Order of two Bloch levels at Γ in a tetragonal lattice with space group P4̄

A particle in the infinite continuum has H = −∇² + V, with

V = −0.2 C₁ − 0.2 C₂ − 0.2 C₃ − 0.3 C₄
C₁ = cos x + cos y
C₂ = cos x cos z + cos y cos z
C₃ = cos x sin z − cos y sin z
C₄ = sin x sin y sin z

The coordinates are the phases bᵢ·r of the cell's reciprocal basis, so ∇² = ∂x² + ∂y² + 1.5∂z², with energies in units of ħ²b₁²/2m. Reciprocal vectors G = (h, j, l) have integer entries, and |G|² = h² + j² + 1.5l².

At Bloch vector k = (0, 0, 0), sector A is even under (x, y, z) → (−y, x, −z). Sector B is odd under (−y, x, −z). Bound their lowest levels, E_A and E_B, and Δ = E_B − E_A.

Bounds are rounded outwards (lower ones down, upper ones up), and each term in a sum's upper bound is rounded up. Percentages, and bounds on Δ for this V, come from the printed numbers.

Term by term V ≥ −(0.2×2 + 0.2×2 + 0.2×2 + 0.3×1) = −1.5, and subdividing the cell proves V ≥ v = −0.801.

Sector A has symmetrized waves of kinetic energy 0, 1, 1.5, …, of which five are needed.

function | kinetic energy t | mean square
f₁ = 1 | 0 | 1
f₂ = cos x + cos y | 1 | 1
f₃ = cos x cos z + cos y cos z | 2.5 | 1/2
f₄ = cos x sin z − cos y sin z | 2.5 | 1/2
f₅ = sin x sin y sin z | 3.5 | 1/8

C₁f₁ = f₂
C₂f₁ = f₃
C₃f₁ = f₄
C₄f₁ = f₅
Vf₁ = −0.2 f₂ − 0.2 f₃ − 0.2 f₄ − 0.3 f₅

So f₁ has energy θ = 0, and squared couplings (after normalization) w₂ = 0.2² = 0.04, w₃ = 0.2²/2 = 0.02, w₄ = 0.2²/2 = 0.02 and w₅ = 0.3²/8 = 0.01125. W = V − v is nonnegative with mean 0.801 in f₁, so Cauchy–Schwarz gives W ≥ |Wf₁⟩⟨Wf₁|/⟨f₁, Wf₁⟩ (Aronszajn). This rank-one term lifts the lowest level of −∇² + v from −0.801 to at least E, for any E between that and the next level, 0.199, at which Σ w/(t + v − E) ≤ 0.801²/(E + 0.801) − 0.801. At E = −0.13 the left side is 0.04/0.329 + 0.04/1.829 + 0.01125/2.829 ≤ 0.122 + 0.022 + 0.004 = 0.148 and the right is at least 0.155, so E_A ≥ −0.13. V averages 0 in f₂, so f₁ + u f₂ has energy (−0.4 u + u²)/(1 + u²), and u = 0.19 gives E_A ≤ −0.03.

Sector B starts at t = 1, 1.5, 2, …, of which eight are needed.

function | t | mean square
g₁ = cos x − cos y | 1 | 1
g₂ = sin z | 1.5 | 1/2
g₃ = cos x cos y sin z | 3.5 | 1/8
g₄ = cos 2x − cos 2y | 4 | 1
g₅ = cos 2x cos z − cos 2y cos z | 5.5 | 1/2
g₆ = cos 2x sin z + cos 2y sin z | 5.5 | 1/2
g₇ = cos(2x + y) sin z + cos(x − 2y) sin z | 6.5 | 1/2
g₈ = cos(2x − y) sin z + cos(x + 2y) sin z | 6.5 | 1/2

C₁g₁ = (1/2) g₄
C₂g₁ = (1/2) g₅
C₃g₁ = g₂ − 2 g₃ + (1/2) g₆
C₄g₁ = −(1/4) g₇ + (1/4) g₈
Vg₁ = −0.2 g₂ + 0.4 g₃ − 0.1 g₄ − 0.1 g₅ − 0.1 g₆ + 0.075 g₇ − 0.075 g₈

Here θ = 1, and w₂ = 0.2²/2 = 0.02, w₃ = 0.4²/8 = 0.02, w₄ = 0.1² = 0.01, w₅ = 0.1²/2 = 0.005, w₆ = 0.1²/2 = 0.005, w₇ = 0.075²/2 = 0.0028125 and w₈ = 0.075²/2 = 0.0028125. Now W has mean 0.801, and E = 0.66 lies between 0.199 and 0.699. The sum is 0.02/0.039 + 0.02/2.039 + 0.01/2.539 + 0.01/4.039 + 0.005625/5.039 ≤ 0.513 + 0.010 + 0.004 + 0.003 + 0.002 = 0.532, against 0.801²/0.461 − 0.801 ≥ 0.59, so E_B ≥ 0.66. V averages 0 in g₂, so g₁ + u g₂ has energy (1 − 0.2 u + 0.75 u²)/(1 + 0.5 u²), and u = 0.37 gives E_B ≤ 0.97.

So far 0.69 ≤ Δ ≤ 1.1, which already puts A lower. Now let P project on a sector's n functions of least kinetic energy, listed above or not. Ritz's upper bound ignores the rest. Schur's lower bound keeps the couplings to them, but lowers V to −0.801 among them. Aronszajn's lowers W = V + 0.801 ≥ 0 to WP(PWP)⁻¹PW, and also bounds the second level, which Temple's inequality needs.

sector | n | Ritz (upper) | Schur | Aronszajn | Temple | (upper − best lower)/splitting | time
A | 1 | 0.00 | −0.15 | −0.13 | −0.27 | 13% | 4 ms
A | 3 | −0.038 | −0.068 | −0.066 | −0.097 | 2.8% | 3 ms
A | 8 | −0.05870 | −0.05915 | −0.05914 | −0.06067 | 0.044% | 5 ms
A | 18 | −0.059047 | −0.059078 | −0.059078 | −0.059288 | 0.0031% | 5 ms
A | 40 | −0.05907524 | −0.05907540 | −0.05907540 | −0.05907734 | 1.6×10⁻⁵% | 8 ms
B | 1 | 1.00 | 0.64 | 0.66 | −0.65 | 34% | 4 ms
B | 3 | 0.963 | 0.939 | 0.940 | 0.856 | 2.3% | 4 ms
B | 7 | 0.9537 | 0.9452 | 0.9454 | 0.9024 | 0.82% | 4 ms
B | 17 | 0.94737 | 0.94698 | 0.94699 | 0.94341 | 0.038% | 5 ms
B | 39 | 0.9470370 | 0.9470355 | 0.9470355 | 0.9470026 | 0.00015% | 7 ms

Hence 1.00611074 ≤ Δ ≤ 1.00611240, and A is lower. Among all the levels at this k (uncertified), E_A is band 1.

First-order perturbation theory gives Δ = 1. Second order gives 0 − 0.04/1 − 0.04/2.5 − 0.01125/3.5 ≈ −0.059214 for A, which is provably too low, by about 0.014% of |Δ|. For B it gives 1 − 0.02/0.5 − 0.02/2.5 − 0.01/3 − 0.01/4.5 − 0.005625/5.5 ≈ 0.945422, which is provably too low, by about 0.16% of |Δ|.

With λV in place of V, the two unrounded second-order sums predict Δ ≈ 1 + 0.004636 λ².

λ | predicted | certified Δ
−1 | 1.00 | [1.00, 1.01]
0.25 | 1.00 | [1.00, 1.01]
0.5 | 1.00 | [1.00, 1.01]
1 | 1.00 | [1.00, 1.01]
2 | 1.02 | [1.03, 1.04]
4 | 1.07 | [1.22, 1.23]